A strict-correlation bound on the ground state of two electrons hopping on 8 sites of a kagome lattice

A finite lattice model has two spin-polarized electrons, at most one per site. Along two unit vectors at 60°, the sites are A (2,0), B (3,0), C (4,0), D (5,0), E (2,1), F (0,2), G (1,2), H (2,2):

    A B C D
     E
  F G H

The Coulomb pair energy 36/r is rounded to w = 36, 21, 18, 14, 12, 10, 8 at squared distances r² = 1, 3, 4, 7, 9, 12, 19. An attraction −w to A (−50 on the site itself) gives the rounded site energies v = A −50, B −36, C −18, D −12, E −36, F −18, G −21, H −18. With n_i counting the particles on site i, the Hamiltonian is Ĥ = T + Σ v_i n_i + W, where W is the total repulsion and T hops with amplitude −t = −15 along the bonds AB, AE, BC, BE, CD, EG, EH, FG, GH. E₀ is its lowest eigenvalue.

Bounds are rounded outwards (lower ones down, upper ones up). Gaps come from the printed numbers.

The pair energies are
   B  C  D  E  F  G  H
A 36 18 12 36 18 21 18
B    36 18 36 14 18 21
C       36 21 10 14 18
D          14  8 10 14
E             21 36 36
F                36 18
G                   36

Upper bounds. Without hopping, a best configuration (list of occupied sites) is AB, with repulsion 36 and site energy −86, so E₀ ≤ −50. A trial vector from diagonalizing 28 states gives E₀ ≤ −100.89, with ⟨n⟩ = A 0.47, B 0.34, C 0.09, D 0.02, E 0.29, F 0.14, G 0.41, H 0.24. Gaps are relative to the 50.89 that hopping gains.

Lower bounds. For any potential u, Ĥ = (T + Σ (v_i + u_i) n_i) + (W − Σ u_i n_i). The first part describes free fermions, and is at least the sum of its lowest filled levels, which are rounded down here. The second is classical, and is at least its minimum over the 28 configurations.
1. Take u = 0. The filled levels sum to −76.20 − 48.85 = −125.05. The classical minimum is 8, at DF. So E₀ ≥ −117.05 (gap 32%).
2. Take u = −v, which leaves bare hopping. The filled levels sum to −40.44 − 23.06 = −63.50. The classical minimum is 36 − 86 = −50, at AB (tied with AC, AD, AE, AF, AG and AH). So E₀ ≥ −113.50 (gap 25%).
3. Take the mean field of the trial occupations, Σ_{j≠i} w_ij ⟨n_j⟩, rounded and shifted: u = (12, 17, 11, 0, 30, 11, 14, 17). The filled levels sum to −58.33 − 33.22 = −91.55. The classical minimum is 21 − 41 = −20, at CE (tied with EF). So E₀ ≥ −111.55 (gap 21%).
4. Maximize over u, which is Kohn–Sham theory with the strictly correlated functional, and round: u = (22, 19, 7, 0, 26, 7, 11, 8). The filled levels sum to −55.69 − 35.96 = −91.65. The classical minimum is 36 − 48 = −12, at AE (tied with AG, AH, BF, BG, CE, DE and EF). So E₀ ≥ −103.65 (gap 5.4%).

Before u is rounded, mixtures of the free ground states and of the classical minima share one density, A 0.38, B 0.36, C 0.15, D 0.05, E 0.31, F 0.12, G 0.39, H 0.25 (uncertified; rounding makes them total 2.01). The determinant of the filled levels is itself a trial state, with energy at most −100.3. The gap of 2.76 has two sources: the trial vector lies 0.48 above step 4's sum of levels and 2.28 above its classical minimum. Eight of the vector's likeliest configurations are
configuration | repulsion W | Σu | W − Σu above its minimum | probability
AG | 21 | 33 | 0 | 0.190
BG | 18 | 30 | 0 | 0.144
AH | 18 | 30 | 0 | 0.118
AE | 36 | 48 | 0 | 0.092
BH | 21 | 27 | 6 | 0.077
BE | 36 | 45 | 3 | 0.071
AF | 18 | 29 | 1 | 0.057
EG | 36 | 37 | 11 | 0.046

Changing the hopping, with u optimized anew and each gap relative to that hopping's gain:
t | E₀ ≥, with u = 0 | E₀ ≥, best u | E₀ ≤ | gap
1 | −79.1 | −52.475 | −52.417 | 2.4%
2 | −80.4 | −55.237 | −54.993 | 4.9%
8 | −92.5 | −75.48 | −73.98 | 6.3%
15 | −117.1 | −103.65 | −100.89 | 5.4%
20 | −136.9 | −124.41 | −121.18 | 4.5%
80 | −387.4 | −377.11 | −373.16 | 1.2%